Ising model on the pyrochlore lattice, with J₁, J₂ and J₃′

The infinite pyrochlore lattice has sites (0,0,0), (1,1,0), (1,0,1), (0,1,1), repeated with periods (2,2,0), (2,0,2) and (0,2,2), with metric R² = x² + y² + z². Each site has a spin σ = ±1, and H = Σ J σᵢσⱼ, counting each pair once, with couplings labelled by symmetry class.

class | R² | example | pairs per site
1 | 2 | (0,0,0) to (1,1,0) | 3
2 | 6 | (0,0,0) to (2,−1,1) | 6
3′ | 8 | (0,0,0) to (2,2,0), a site at its midpoint | 3

Bound the ground-state energy per site, E₀, for (J₁, J₂, J₃′) = (5, 1, 2), (3, 2, 1), (−3, 1, 1), (−2, 1, −1), (3, 1, −1) and (1, −1, 1).

With spatial averages C = ⟨σᵢσⱼ⟩, the energy per site is E = 3J₁C₁ + 6J₂C₂ + 3J₃′C₃′. An inequality that holds in every state of a small cluster can be averaged over all the cluster's symmetry images. That makes it a linear constraint on these moments in any configuration, periodic or not. Below, a, b, c, … are the values on a cluster's sites, in order, and brackets give the classes of their pairs. Each step adds a constraint that the last optimum violates, and minimizes E again. The steps were picked from a wider search, with the final certificate known.

For (5, 1, 2), E = 15C₁ + 6C₂ + 6C₃′. Term by term, E ≥ −27 at the moments (C₁, C₂, C₃′) = (−1, −1, −1).
On the right triangle a (0,0,0), b (2,2,0), c (1,0,1) [ac in class 1; bc in 2; ab in 3′], ⟨(a+b+c)²⟩ = 3 + 2C₁ + 2C₂ + 2C₃′ ≥ 1, as the sum is odd, so L₁ = 1 + C₁ + C₂ + C₃′ ≥ 0. It was −2 at the last optimum; now linear programming gives E ≥ −15 at (−1, −1, 1).
On the equilateral triangle a (0,0,0), b (1,1,0), c (1,0,1) [all pairs in class 1], (a+b+c)² ≥ 1 gives L₂ = 1 + 3C₁ ≥ 0. It was −2; now E ≥ −9 at (−1/3, −1, 1/3).
On (2,2,0), (1,0,1), (3,1,2) [all pairs in class 2], (a+b+c)² ≥ 1 gives L₃ = 1 + 3C₂ ≥ 0. It was −2, but (−1/3, −1/3, −1/3) still reaches −9.
On a (2,1,−1), b (0,0,0), c (1,1,0), d (2,2,0), e (0,1,1) [ac, ad, bc, be, cd, ce in 1; ab, de in 2; ae, bd in 3′], ⟨(a+b+c+d+e)²⟩ = 5 + 12C₁ + 4C₂ + 4C₃′ ≥ 1, so L₄ = 1 + 3C₁ + C₂ + C₃′ ≥ 0. It was −2/3; now E ≥ −6 at (0, −1/3, −2/3).
The certificate is E + 6 = (3/2)L₁ + (9/2)L₄, in which no term is negative. From above, a search of periodic cells suggests σ = −1 only at (0,0,0), (−2,2,0), (3,3,0), (1,0,1), (0,1,1), (3,2,1), (2,3,1), (0,−2,2), (1,−1,2), (−2,0,2), (−1,1,2), (0,−1,3), (−1,0,3), (2,1,3), (1,2,3), (1,1,4), with periods (4,4,0), (4,0,4), (0,4,4) (32-site cell). Per cell 48 of 96, 96 of 192 and 96 of 96 pairs are antiparallel, and the moments are (0, 0, −1), so E₀ = −6.
Relative to the ordering energy (a uniformly random configuration’s energy minus this one’s), 6, the gap went 350%, 150%, 50%, 50%, 0, and dropping one constraint reopens it to 5.6% (L₁) or 50% (L₄). The simpler choice of σ = −1 only where 2x + y ≡ 0, 1 mod 4 (8-site cell) has moments (−1/3, 1/3, −1/3), so the certificate's nonzero term is L₁ = 2/3, and it lies (3/2)·(2/3) = 1 above the lower bound.

For (3, 2, 1), E = 9C₁ + 12C₂ + 3C₃′. With L₁ to L₄, E ≥ −6 at (−1/3, −1/3, 1/3).
On a (2,1,−1), b (0,0,0), c (1,1,0), d (2,2,0), e (1,0,1) [ac, ad, bc, be, cd, ce in 1; ab, ae, de in 2; bd in 3′], ⟨(a+b+c+d+e)²⟩ = 5 + 12C₁ + 6C₂ + 2C₃′ ≥ 1, so L₅ = 2 + 6C₁ + 3C₂ + C₃′ ≥ 0. It was −2/3, but (−1/9, −1/3, −1/3) still reaches −6.
On a (2,1,−1), b (0,0,0), c (2,2,0), d (1,0,1), e (0,1,1) [ac, bd, be, de in 1; ab, ad, cd, ce in 2; ae, bc in 3′], ⟨(a+b+c+d+e)²⟩ = 5 + 8C₁ + 8C₂ + 4C₃′ ≥ 1, so L₆ = 1 + 2C₁ + 2C₂ + C₃′ ≥ 0. It was −2/9; now E ≥ −11/2 at (−1/6, −1/3, 0).
On a (2,1,−1), b (1,2,−1), c (0,0,0), d (1,1,0), e (2,2,0), f (1,0,1), g (0,1,1) [ab, ad, ae, bd, be, cd, cf, cg, de, df, dg, fg in 1; ac, af, bc, bg, ef, eg in 2; ag, bf, ce in 3′], ⟨(a+b+c+d+e+f+g)²⟩ = 7 + 24C₁ + 12C₂ + 6C₃′ ≥ 1, so L₇ = 1 + 4C₁ + 2C₂ + C₃′ ≥ 0. It was −1/3; now E ≥ −5 at (0, −1/3, −1/3).
The certificate is E + 5 = 2L₃ + (3/2)L₆ + (3/2)L₇. Take σ = −1 only at (0,2,−2), (1,3,−2), (0,3,−1), (0,0,0), (−2,2,0), (3,3,0), (1,0,1), (0,1,1), (3,2,1), (2,3,1), (−2,0,2), (−1,1,2), (−1,0,3), (2,1,3), (1,2,3), (1,1,4), with periods (0,4,0), (4,0,4), (4,0,−4) (32-site cell). Per cell 48 of 96, 128 of 192 and 64 of 96 pairs are antiparallel, which matches the optimum, so E₀ = −5.
Relative to the ordering energy, 5, the gap went 20%, 20%, 10%, 0, and dropping one constraint reopens it to 80% (L₃), 6.7% (L₆) or 10% (L₇). For general couplings the multipliers are 2J₂ − 2J₃′ on L₃, (12J₃′ − 3J₁)/2 on L₆ and (3J₁ − 6J₃′)/2 on L₇. Varying J₃′ alone, the proof holds for 3/4 ≤ J₃′ ≤ 3/2. Below 3/4 the structure is beaten by σ = −1 only where y ≡ 1 mod 2 (4-site cell), with moments (−1/3, −1/3, 1).

For (−3, 1, 1), E = −9C₁ + 6C₂ + 3C₃′. With L₁ to L₇, E ≥ −14 at (1, −1/3, −1).
On (−1,−1,0), (0,0,0), (1,0,1) [ab, bc in 1; ac in 2], (a−b+c)² ≥ 1 gives L₈ = 1 − 2C₁ + C₂ ≥ 0. It was −4/3; now E ≥ −8 at (1/3, −1/3, −1).
On (0,0,0), (1,1,0), (2,2,0) [ab, bc in 1; ac in 3′], (a−b+c)² ≥ 1 gives L₉ = 1 − 2C₁ + C₃′ ≥ 0. It was −2/3; now E ≥ −6 at (1/3, −1/3, −1/3).
The certificate is E + 6 = (3/2)L₃ + (3/2)L₈ + 3L₉. Take σ = −1 only where y ≡ 0, 1 mod 4 (8-site cell). Per cell 8 of 24, 32 of 48 and 16 of 24 pairs are antiparallel, which matches the optimum, so E₀ = −6.
Relative to the ordering energy, 6, the gap went 133%, 33%, 0, and dropping one constraint reopens it to 13% (L₃), 33% (L₈) or 33% (L₉). As C₁ = 1/3 + (1/6)L₃ − (1/2)L₈, any configuration within ε of E₀ has 1/3 − (1/3)ε ≤ C₁ ≤ 1/3 + (1/9)ε.

For (−2, 1, −1), E = −6C₁ + 6C₂ − 3C₃′. With L₁ to L₉, E ≥ −7 at (1/3, −1/3, 1).
On the sites of L₁, (b+c−a)² ≥ 1 gives L₁₀ = 1 − C₁ + C₂ − C₃′ ≥ 0. It was −2/3; now E ≥ −5 at (1/3, −1/3, 1/3).
On a (2,1,−1), b (0,0,0), c (2,2,0), d (0,1,1), e (3,2,1), f (2,0,2), g (1,3,2), add these lines, whose means follow the arrows:
  −2(ac + ce) − 3bd → −7C₁
  2(ab + ae + cd) + df + dg + ef + eg → 10C₂
  −bf − 2(ad + bc) → −5C₃′
  fg − de → 0, in a further class 4, with R² = 10
  be − bg → 0, in a further class 5, with R² = 14
Over 2⁷ states the least sum is −6, so L₁₁ = 6 − 7C₁ + 10C₂ − 5C₃′ ≥ 0. It was −4/3; now E ≥ −9/2 at (1/2, 0, 1/2).
The certificate is E + 9/2 = (9/8)L₈ + (9/8)L₁₀ + (3/8)L₁₁. Take σ = +1 only where x + y − z ≡ 0 mod 8 (8-site cell). Per cell 6 of 24, 24 of 48 and 6 of 24 pairs are antiparallel, which matches the optimum, so E₀ = −9/2.
Relative to the ordering energy, 9/2, the gap went 56%, 11%, 0, and dropping one constraint reopens it to 7.7% (L₈), 7.7% (L₁₀) or 11% (L₁₁). As C₁ = 1/2 − (5/8)L₈ − (5/8)L₁₀ + (1/8)L₁₁, any configuration within ε of E₀ has 1/2 − (5/9)ε ≤ C₁ ≤ 1/2 + (1/3)ε.

For (3, 1, −1), E = 9C₁ + 6C₂ − 3C₃′. With L₁ to L₁₁, E ≥ −8 at (−1/3, −1/3, 1).
The certificate is E + 8 = 3L₂ + 2L₃ + 3(1 − C₃′). Take σ = −1 only where y ≡ 1 mod 2 (4-site cell). Per cell 8 of 12, 16 of 24 and 0 of 12 pairs are antiparallel, which matches the optimum, so E₀ = −8.
For general couplings the multipliers are J₁ on L₂, 2J₂ on L₃ and −3J₃′ on (1 − C₃′). Varying J₃′ alone, the proof holds for J₃′ ≤ 0.

For (1, −1, 1), E = 3C₁ − 6C₂ + 3C₃′. With L₁ to L₁₁, E ≥ −10 at (−1/3, 1, −1).
On (0,0,0), (1,1,0), (2,−1,1) [ab in 1; ac, bc in 2], (a+b−c)² ≥ 1 gives L₁₂ = 1 + C₁ − 2C₂ ≥ 0. It was −4/3; now E ≥ −6 at (−1/7, 3/7, −1).
On the sites of L₉, (a+b+c)² ≥ 1 gives L₁₃ = 1 + 2C₁ + C₃′ ≥ 0. It was −2/7, but (0, 1/2, −1) still reaches −6.
On the sites of L₁, (a+b−c)² ≥ 1 gives L₁₄ = 1 − C₁ − C₂ + C₃′ ≥ 0. It was −1/2; now E ≥ −36/7 at (−1/7, 3/7, −5/7).
On a (1,2,−1), b (0,0,0), c (1,1,0), d (2,2,0), e (3,3,0), f (1,0,1), g (0,1,1), k (3,2,1), l (2,3,1), m (1,−1,2), o (2,0,2), p (3,1,2), r (4,2,2), s (3,0,3), t (2,1,3), add:
  2(bg + el + st) + cg + dl + fg + kl + ot + pt → 12C₁
  −(ck + cl + co + df + dg + dp + fp + ft + go + ko + kt + lp) − 2(ab + ae + ag + al + bm + er + gm + lr + ms + mt + rs + rt) → −36C₂
  bd + bo + ce + ep + fs + ks → 6C₃′
  bl + bt + eg + et + gs + ls − (bk + bp + cs + ds + ef + eo) → 0, in class 5
Over 2¹⁵ states the least sum is −18, so L₁₅ = 3 + 2C₁ − 6C₂ + C₃′ ≥ 0. It was −4/7; now E ≥ −14/3 at (−1/9, 1/3, −7/9).
On a cluster of 14 sites, optimized weights (not listed), checked on all 2¹⁴ states, give L₁₆ = 102 + 18C₁ − 145C₂ + 101C₃′ ≥ 0. It was −242/9; now E ≥ −389/92 at (−71/276, 1/3, −67/138).
The certificate is E + 389/92 = (275/368)L₁₃ + (223/368)L₁₅ + (3/184)L₁₆. Take σ = −1 only where 2x + y ≡ 0, 1 mod 4 (8-site cell). Per cell 16 of 24, 16 of 48 and 16 of 24 pairs are antiparallel, and the moments are (−1/3, 1/3, −1/3), so −389/92 ≤ E₀ ≤ −4. The gap, (3/184)·14 = 21/92, comes from L₁₆ = 14. The search did not close it.
Relative to the ordering energy, 4, the gap went 150%, 50%, 50%, 29%, 17%, 5.7%, and dropping one constraint widens it to 6.6% (L₁₃), 8.2% (L₁₅) or 17% (L₁₆). The simpler choice of σ = +1 everywhere has moments (1, 1, 1), so the certificate's nonzero terms are L₁₃ = 4 and L₁₆ = 76, and it lies (275/368)·4 + (3/184)·76 = 389/92 above the lower bound.

The searches whose results were kept took 2 s.